A two-dimensional donor in a disc with a magnetic field and a flux line: local-energy bounds

In effective atomic units, H = ½(−i∇ + A)² − 1/r acts in the 2D continuum region r < 2, with ψ = 0 at r = 2. The vector potential A_φ = r + (1/3)/r describes a uniform field B = 2 and a line of 1/3 flux quanta at the centre. States go as e^(imφ). The wave function is regular at r = 0. Bound E, the second level with m = 0, from both sides. Levels are counted within that sector.

Bounds, including intermediate ones, are rounded outwards (lower ones down, upper ones up). Gaps and shortfalls come from the printed numbers.

Here ½(m/r + A_φ)² = (1/18)/r² + 1/3 + ½r², so the kinetic energy has angular momentum 1/3. The terms 1/3 + ½r² are at least 1/3. Removing the wall at r = 2 lowers every level, to the Coulomb level n = 1/3 + 3/2 = 11/6, so E ≥ −1²/(2·(11/6)²) + 1/3 ≥ 0.1845. A share 0.4 of the kinetic energy holds −1/r above its level n = 5/6, −0.72/0.4. The other 0.6 sees the empty cavity, whose second level exceeds 4.549, so E ≥ 0.6·4.549 − 0.72/0.4 + 1/3 ≥ 1.262. The tangent 1/r ≤ (1/18)/r² + 9/2 turns the empty cavity's Bessel order 1/3 into 0. That function's second positive zero exceeds 5.52, so E ≥ 5.52²/8 − 9/2 + 1/3 ≥ −0.3579.

Put r = 2x and write the radial function as r^(1/3) f(x). On 0 < x < 1,
  Hf = [−3x f″ − 5f′ − (12 − 8x − 48x³)f]/(24x).
The boundary condition is f(1) = 0. Any such f with one simple node and a bounded local energy e = Hf/f is the second eigenfunction of H − e, with eigenvalue 0, so E lies between the extremes of e. The node is put at x = 2/5. For e to stay finite, f needs f′(0) = −(12/5)f(0) (the cusp), f″(1) = −(5/3)f′(1) and f″(2/5) = −(25/6)f′(2/5).

The simplest choice is f = 7460 − 17904x − 28469x² + 91348x³ − 68535x⁴ + 16100x⁵ = (1 − x)(2 − 5x)(3730 + 4103x − 9199x² + 3220x³). Then e = (45627 − 16311x + 8351x² + 27838x³ − 55194x⁴ + 19320x⁵)/(11190 + 12309x − 27597x² + 9660x³), which is least near x = 0.33 and greatest at x = 1, so 3.30 ≤ E ≤ 5.33.

Degree 6 allows:
  f = (1 − x)(2 − 5x)(40 + 44x − 70x² − 35x³ + 39x⁴) = 80 − 192x − 248x² + 640x³ − 27x⁴ − 448x⁵ + 195x⁶,
  f′ = −192 − 496x + 1920x² − 108x³ − 2240x⁴ + 1170x⁵,
  f″ = −496 + 3840x − 324x² − 8960x³ + 5850x⁴,
  24x·Hf = 6912x − 19680x² − 4312x³ + 34308x⁴ − 30144x⁵ + 24796x⁶ + 264x⁷ − 21504x⁸ + 9360x⁹,
  e = (864 + 564x − 725x² + 341x³ − 762x⁴ − 420x⁵ + 468x⁶)/(240 + 264x − 420x² − 210x³ + 234x⁴).
Expand both polynomials in x^j(1 − x)^(6 − j):
j | numerator | denominator | ratio
0 | 864 | 240 | 3.60
1 | 5748 | 1704 | 3.37
2 | 15055 | 4500 | 3.35
3 | 20361 | 5550 | 3.67
4 | 14511 | 3324 | 4.37
5 | 4183 | 918 | 4.56
6 | 330 | 108 | 3.06
The denominators are positive, so f has no other zero and e is a weighted mean of the ratios. Rows 6 and 5, rounded outwards, prove 3.05 ≤ E ≤ 4.56. Subdivision sharpens that to 3.05 ≤ E ≤ 4.10, with e least at x = 1.

The next level in the sector is Δ ≈ 5.79 higher. Polynomials that share a numerical solution's node, near x = 0.3872, are fitted to flatten e about its energy. Checked exactly, they give:
degree | lower | upper | gap/Δ | seconds
7 | 3.776 | 3.824 | 0.0083 | 0.01
9 | 3.8036 | 3.8076 | 6.9e-4 | 0.02
11 | 3.80551 | 3.80573 | 3.8e-5 | 0.03
13 | 3.8056201 | 3.8056276 | 1.3e-6 | 0.05
16 | 3.805623861 | 3.805623877 | 2.8e-9 | 0.05

At E ≈ 3.806 the eigenfunction's series begins 1 − 2.4x − 3.41x² + 7.30x³ + 4.37x⁴ − 9.13x⁵, and f/80 begins 1 − 2.4x − 3.1x² + 8x³ − 0.338x⁴ − 5.6x⁵. The printed f of degree 6 has ⟨r⟩ ≈ 1.026, against 1.039 for the eigenfunction (both uncertified). Its bounds are 0.18 Δ apart, while its mean energy is only 6.6e-4 Δ below E (from unrounded values). With the node held at 2/5, the fit of degree 16 gives only 3.35 ≤ E ≤ 4.05, a gap of 0.12 Δ. The comparison bounds fall short of the best upper bound by 0.63 Δ (free atom), 0.44 Δ (shared kinetic energy) and 0.72 Δ (inverse-square tangent).

Local-energy bounds on the same level with ∂ψ/∂r = −σψ at r = 2:
σ | lower | upper
0 | 2.0474 | 2.0475
0.5 | 2.3495 | 2.3496
5 | 3.3119 | 3.3120
∞ (ψ = 0) | 3.8056 | 3.8057